Two electrons in an elliptic quantum dot

Two electrons in a trap with frequencies 1 and 1.2 have the relative Hamiltonian H = p² + ¼[x² + 1.44y²] + λ/r on ℝ², in oscillator units, with λ = 20. E₁ ≤ E₂ ≤ … are its singlet levels that are even in x and even in y.

Bounds, including ρ, are rounded outwards (lower ones down, upper ones up). Gaps come from the printed numbers.

At λ = 0, the levels (i + ½) + 1.2(j + ½), with i even and j even, begin with 1.1 at (0, 0), 3.1 at (2, 0), 3.5 at (0, 2), 5.1 at (4, 0), 5.5 at (2, 2), 5.9 at (0, 4), 7.1 at (6, 0), 7.5 at (4, 2), 7.9 at (2, 4), 8.3 at (0, 6), 9.1 at (8, 0), 9.5 at (6, 2), 9.9 at (4, 4), 10.3 at (2, 6), 10.7 at (0, 8), 11.1 at (10, 0), 11.5 at (8, 2), 11.9 at (6, 4), 12.3 at (4, 6) and 12.7 at (2, 8). The tangent 20/r ≥ 30/3.43 − 10r²/3.43³ takes 0.99124 off each squared trap frequency, leaving modes 0.0936 and 0.6699. So E₁ ≥ 9.128 from 8.7464 + 0.5 × 0.0936 + 0.5 × 0.6699 and E₂ ≥ 9.315 from 8.7464 + 2.5 × 0.0936 + 0.5 × 0.6699.

Trial functions are rᵏ cos lθ exp(−0.275r²), with θ the angle from the x axis and |l| ≤ k ≤ D, where the two lowest powers of l = 0 enter only as 1 + λr to keep ⟨H²⟩ finite. H sends rᵏ to (l² − k²)rᵏ⁻² + λrᵏ⁻¹ + (1.1k + 1.1)rᵏ + (0.0575 − 0.11 cos²θ)rᵏ⁺², and between l = 0, 2 and 4, cos²θ has diagonal 1/2, 1/2, 1/2 and couplings √(1/8) and 1/4.

Levels rise with λ, and if Eₙ₊₁ ≥ ρ, a state with mean η < ρ and variance σ² proves Eₙ ≥ η − σ²/(ρ − η). So start from E₂₀ ≥ 12.7, and raise λ while the Ritz value of E₁₉ (D = 28) stays under that.
λ | Ritz values just below η | η − σ²/(ρ − η) | from here on
1 | 11.16, 11.50, 11.83, 12.20 | 12.6028 − (1.6×10⁻¹⁸)/(12.7 − 12.6028) | E₁₉ ≥ 12.602
2 | 10.99, 11.60, 11.85, 12.16 | 12.515001 − (3.064×10⁻¹⁸)/(12.602 − 12.515001) | E₁₈ ≥ 12.515
3 | 10.91, 11.33, 12.00, 12.17 | 12.4944 − (4.3×10⁻¹⁸)/(12.515 − 12.4944) | E₁₇ ≥ 12.494
3.5 | 10.72, 11.08, 11.50, 12.18 | 12.3295 − (2.7×10⁻¹⁸)/(12.494 − 12.3295) | E₁₆ ≥ 12.329
3.5 | 10.37, 10.72, 11.08, 11.50 | 12.1838 − (3.2×10⁻¹⁹)/(12.329 − 12.1838) | E₁₅ ≥ 12.183
5 | 10.64, 10.82, 11.19, 11.59 | 12.0295 − (1.4×10⁻²¹)/(12.183 − 12.0295) | E₁₄ ≥ 12.029
6 | 10.22, 11.01, 11.12, 11.49 | 11.9195 − (1.4×10⁻²¹)/(12.029 − 11.9195) | E₁₃ ≥ 11.919
7 | 10.02, 10.60, 11.32, 11.44 | 11.7828 − (8.0×10⁻²¹)/(11.919 − 11.7828) | E₁₂ ≥ 11.782
7.5 | 9.70, 10.18, 10.79, 11.46 | 11.6156 − (6.8×10⁻²¹)/(11.782 − 11.6156) | E₁₁ ≥ 11.615
7.5 | 9.56, 9.70, 10.18, 10.79 | 11.4646 − (2.6×10⁻²⁰)/(11.615 − 11.4646) | E₁₀ ≥ 11.464
9 | 9.23, 10.07, 10.18, 10.65 | 11.3396 − (1.0×10⁻²²)/(11.464 − 11.3396) | E₉ ≥ 11.339
11 | 9.11, 9.96, 10.65, 10.86 | 11.2655 − (2.0×10⁻²³)/(11.339 − 11.2655) | E₈ ≥ 11.265
12 | 9.25, 9.43, 10.32, 10.93 | 11.1894 − (7.4×10⁻²⁴)/(11.265 − 11.1894) | E₇ ≥ 11.189
12.5 | 8.43, 9.42, 9.59, 10.49 | 11.0665 − (3.3×10⁻²²)/(11.189 − 11.0665) | E₆ ≥ 11.066
14 | 8.09, 8.95, 9.90, 10.05 | 11.0026 − (8.4×10⁻²⁴)/(11.066 − 11.0026) | E₅ ≥ 11.002
17 | 9.05, 9.94, 10.81 | 10.9668 − (8.9×10⁻²⁵)/(11.002 − 10.9668) | E₄ ≥ 10.966
17 | 9.05, 9.94 | 10.8076 − (4.0×10⁻²⁴)/(10.966 − 10.8076) | E₃ ≥ 10.807
19.5 | 9.81 | 10.7334 − (2.4×10⁻²⁵)/(10.807 − 10.7334) | E₂ ≥ 10.733

At λ = 20, take ρ = 10.733. The same inequality, Temple's, now bounds E₁ from the unrounded η and σ². E₁'s gap is relative to its Coulomb shift 8.86.
D | functions | E₁ | σ² for E₁ | gap | time
4 | 8 | [8.29, 10.08] | 1.2 | 20% | 7 ms
6 | 15 | [9.900, 9.962] | 0.048 | 0.70% | 10 ms
8 | 24 | [9.95747, 9.95831] | 0.00064 | 0.0095% | 10 ms
12 | 48 | [9.958261404, 9.958261443] | 2.9×10⁻⁸ | 4.4×10⁻⁷% | 20 ms
Neither 3.1 nor 9.315 could have served as Temple's ρ for E₁. E₁'s trial state has weights 0.6317, 0.3490, 0.0189, 0.0004 in l = 0, 2, 4, 6, and under 0.0001 in each other l.